Blume–Emery–Griffiths model on the rectangular lattice, with J₁, J₂, K₁, h and D

The infinite rectangular lattice consists of the integer points (x, y), with metric R² = x² + 2y². Each site has a spin S = 0 or ±1, and H = Σ J SᵢSⱼ + Σ K Sᵢ²Sⱼ² + Σ D Sᵢ² − Σ h Sᵢ, counting each pair once, with couplings labelled by symmetry class.

class | R² | example | pairs per site
1 | 1 | (0,0) to (1,0) | 1
2 | 2 | (0,0) to (0,1) | 1

Bound the ground-state energy per site, E₀, for (J₁, J₂, K₁, h, D) = (−5, 2, −3, 3, 3), (4, 2, 2, 12, 3), (4, 1, 4, 1, 3), (−5, 2, 3, 4, 5), (5, 1, −1, 1, 2), (3, −1, −1, 2, 1) and (−8, −1, 1, 2, 1).

With spatial averages M = ⟨S⟩, Q = ⟨S²⟩, C = ⟨SᵢSⱼ⟩ and X = ⟨Sᵢ²Sⱼ²⟩, the energy per site is E = J₁C₁ + J₂C₂ + K₁X₁ − hM + DQ. An inequality that holds in every state of a small cluster can be averaged over all the cluster's symmetry images. That makes it a linear constraint on these moments in any configuration, periodic or not. Below, a, b, c, … are the values on a cluster's sites, in order, and brackets give the classes of their pairs. Each step adds a constraint that the last optimum violates, and minimizes E again. The steps were picked from a wider search, with the final certificate known.

For (−5, 2, −3, 3, 3), E = −3M + 3Q − 5C₁ + 2C₂ − 3X₁. Term by term, E ≥ −13 at the moments (M, Q, C₁, C₂, X₁) = (1, 0, 1, −1, 1).
On the site a (0,0), the integer N = a has ⟨N⟩ = M and ⟨N²⟩ = Q, so N(N−1) ≥ 0 gives L₁ = −M + Q ≥ 0. It was −1 at the last optimum; now linear programming gives E ≥ −10 at (1, 1, 1, −1, 1).
On (0,0), (0,1) [in class 2], (a+b)(a+b−1) ≥ 0 gives L₂ = −M + Q + C₂ ≥ 0. It was −1; now E ≥ −8 at (1, 1, 1, 0, 1).
On the sites of L₂, (a+b−1)(a+b−2) ≥ 0 gives L₃ = 1 − 3M + Q + C₂ ≥ 0. It was −1, but (1/2, 1/2, 1, 0, 1) still reaches −8.
On (0,0), (1,0) [in class 1], (a−b)(a−b−1) ≥ 0 gives L₄ = Q − C₁ ≥ 0. It was −1/2; now E ≥ −15/2 at (1/2, 1, 1, −1/2, 1).
On the sites of L₂, −a − b + ab ≥ −1 in all 3² states, so L₅ = 1 − 2M + C₂ ≥ 0. It was −1/2; now E ≥ −7 at (0, 1, 1, −1, 1).
The certificate is E + 7 = L₂ + 2L₄ + L₅ + 3(1 − C₁) + 3(1 − X₁), in which no term is negative. From above, a search of periodic cells suggests S = −1 where y ≡ 0 mod 2; otherwise S = +1 (2-site cell). Per cell SᵢSⱼ sums to 2 over 2 and −2 over 2 pairs, which matches the optimum, so E₀ = −7.
Relative to the ordering energy (a uniformly random configuration’s energy minus this one’s), 2/3 + 7 = 23/3, the gap went 78%, 39%, 13%, 13%, 6.5%, 0, and dropping one constraint reopens it to 13% (L₄) or 6.5% (L₅). Dropping just L₂ costs nothing. For general couplings the multipliers are 2J₂ − h on L₂, h + D − 2J₂ on L₄, h − J₂ on L₅, 2J₂ − J₁ − h − D on (1 − C₁) and −K₁ on (1 − X₁). Varying h alone, the proof holds for 2 ≤ h ≤ 4. Above 4 the structure is beaten by S = +1 everywhere, with moments (1, 1, 1, 1, 1).

For (4, 2, 2, 12, 3), E = −12M + 3Q + 4C₁ + 2C₂ + 2X₁. With L₁ to L₅, E ≥ −11 at (1, 1, −1, 1, 0).
On the sites of L₄, (a+b−1)(a+b−2) ≥ 0 gives L₆ = 1 − 3M + Q + C₁ ≥ 0. It was −2; now E ≥ −23/4 at (1/4, 3/4, −1, −1/2, 0).
On the sites of L₄, (a+b)(a+b−1) ≥ 0 gives L₇ = −M + Q + C₁ ≥ 0. It was −1/2; now E ≥ −5 at (1/2, 1, −1/2, 0, 0).
On the sites of L₄, −a² − b² + a²b² ≥ −1 in all 3² states, so L₈ = 1 − 2Q + X₁ ≥ 0. It was −1; now E ≥ −9/2 at (1/2, 1/2, 0, 0, 0).
The certificate is E + 9/2 = 3L₁ + 2L₅ + (1/2)L₆ + (7/2)L₇ + 2L₈. Take S = +1 where x + y ≡ 0 mod 2; otherwise S = 0 (2-site cell). Per cell SᵢSⱼ sums to 0 over 2 and 0 over 2 pairs, which matches the optimum, so E₀ = −9/2.
Relative to the ordering energy, 26/9 + 9/2 = 133/18, the gap went 88%, 17%, 6.8%, 0, and dropping one constraint reopens it to 6.8% (L₆), 9.0% (L₇) or 6.8% (L₈). Dropping just L₁ or L₅ costs nothing. As M = 1/2 − (1/2)L₆ + (1/2)L₇, any configuration within ε of E₀ has 1/2 − ε ≤ M ≤ 1/2 + (1/7)ε.

For (4, 1, 4, 1, 3), E = −M + 3Q + 4C₁ + C₂ + 4X₁. With L₁ to L₈, E ≥ −4 at (−1, 0, −1, −1, 0).
On the sites of L₂, (a+b)(a+b+1) ≥ 0 gives L₉ = M + Q + C₂ ≥ 0. It was −2; now E ≥ −2 at (−1/2, 1/2, −1, 0, 0).
On the sites of L₄, ab + a²b² ≥ 0 in all 3² states, so L₁₀ = C₁ + X₁ ≥ 0. It was −1; now E ≥ 0 at (0, 0, 0, 0, 0).
The certificate is E = 2L₇ + L₉ + 2L₁₀ + 2X₁. Take S = 0 everywhere. Per cell SᵢSⱼ sums to 0 over 1 and 0 over 1 pairs, which matches the optimum, so E₀ = 0.
Relative to the ordering energy, 34/9, the gap went 106%, 53%, 0, and dropping one constraint reopens it to 53% (L₁₀). Dropping just L₇ or L₉ costs nothing. For general couplings the multipliers are (2J₂ + h − D)/2 on L₂, D − J₂ on L₇, (D − h)/2 on L₉, J₁ + J₂ − D on L₁₀ and K₁ + D − J₁ − J₂ on X₁. Varying h alone, the proof holds for 1 ≤ h ≤ 3. Above 3 the structure is beaten by S = +1 where x + y ≡ 0 mod 2; otherwise S = 0 (2-site cell), with moments (1/2, 1/2, 0, 0, 0).

For (−5, 2, 3, 4, 5), E = −4M + 5Q − 5C₁ + 2C₂ + 3X₁. With L₁ to L₁₀, E ≥ −2 at (1/2, 1/2, 1/2, 0, 0).
On the sites of L₄, −ab + a²b² ≥ 0 in all 3² states, so L₁₁ = −C₁ + X₁ ≥ 0. It was −1/2; now E ≥ −1/2 at (1/2, 1/2, 1/2, 0, 1/2).
The certificate is E + 1/2 = (3/2)L₁ + (3/2)L₂ + 2L₄ + (1/2)L₅ + 3L₁₁. Take S = +1 where y ≡ 0 mod 2; otherwise S = 0 (2-site cell). Per cell SᵢSⱼ sums to 1 over 2 and 0 over 2 pairs, which matches the optimum, so E₀ = −1/2.
Relative to the ordering energy, 14/3 + 1/2 = 31/6, the gap went 29%, 0, and dropping one constraint reopens it to 4.8% (L₁), 15% (L₂), 29% (L₄) or 29% (L₁₁). Dropping just L₅ costs nothing. The simpler choice of S = 0 everywhere has moments (0, 0, 0, 0, 0), so the certificate's nonzero term is L₅ = 1, and it lies (1/2)·1 = 1/2 above the lower bound.

For (5, 1, −1, 1, 2), E = −M + 2Q + 5C₁ + C₂ − X₁. With L₁ to L₁₁, E ≥ −5 at (0, 1, −1, −1, 1).
The certificate is E + 5 = (1/2)L₂ + L₇ + (1/2)L₉ + 4(1 + C₁) + (1 − X₁). Take S = −1 where x + y ≡ 0 mod 2; otherwise S = +1 (2-site cell). Per cell SᵢSⱼ sums to −2 over 2 and −2 over 2 pairs, which matches the optimum, so E₀ = −5.
Relative to the ordering energy, 8/9 + 5 = 53/9, dropping one constraint reopens the gap to 17% (L₇) or 17% (L₉). Dropping just L₂ costs nothing. As Q = 1 − (1/2)L₂ + L₇ + (1/2)L₉ − (1 + C₁), and Q ≤ 1 always, any configuration within ε of E₀ has 1 − ε ≤ Q ≤ 1.

For (3, −1, −1, 2, 1), E = −2M + Q + 3C₁ − C₂ − X₁. With L₁ to L₁₁, E ≥ −4 at (0, 1, −1, 1, 1).
The certificate is E + 4 = 2L₇ + (1 − Q) + (1 + C₁) + (1 − C₂) + (1 − X₁). Take S = −1 where x ≡ 0 mod 2; otherwise S = +1 (2-site cell). Per cell SᵢSⱼ sums to −2 over 2 and 2 over 2 pairs, which matches the optimum, so E₀ = −4.
Relative to the ordering energy, 2/9 + 4 = 38/9, dropping one constraint reopens the gap to 24% (L₇). The simpler choice of S = 0 everywhere has moments (0, 0, 0, 0, 0), so the certificate's nonzero terms are 1 − Q = 1, 1 + C₁ = 1, 1 − C₂ = 1 and 1 − X₁ = 1, and it lies 1 + 1 + 1 + 1 = 4 above the lower bound.

For (−8, −1, 1, 2, 1), E = −2M + Q − 8C₁ − C₂ + X₁. With L₁ to L₁₁, E ≥ −9 at (1, 1, 1, 1, 1).
The certificate is E + 9 = L₁ + L₁₁ + (1 − M) + 7(1 − C₁) + (1 − C₂). Take S = +1 everywhere. Per cell SᵢSⱼ sums to 1 over 1 and 1 over 1 pairs, which matches the optimum, so E₀ = −9.
For general couplings the multipliers are D on L₁, K₁ on L₁₁, h − D on (1 − M), −J₁ − K₁ on (1 − C₁) and −J₂ on (1 − C₂). Varying h alone, the proof holds for h ≥ 1.

The searches whose results were kept took 0.2 s.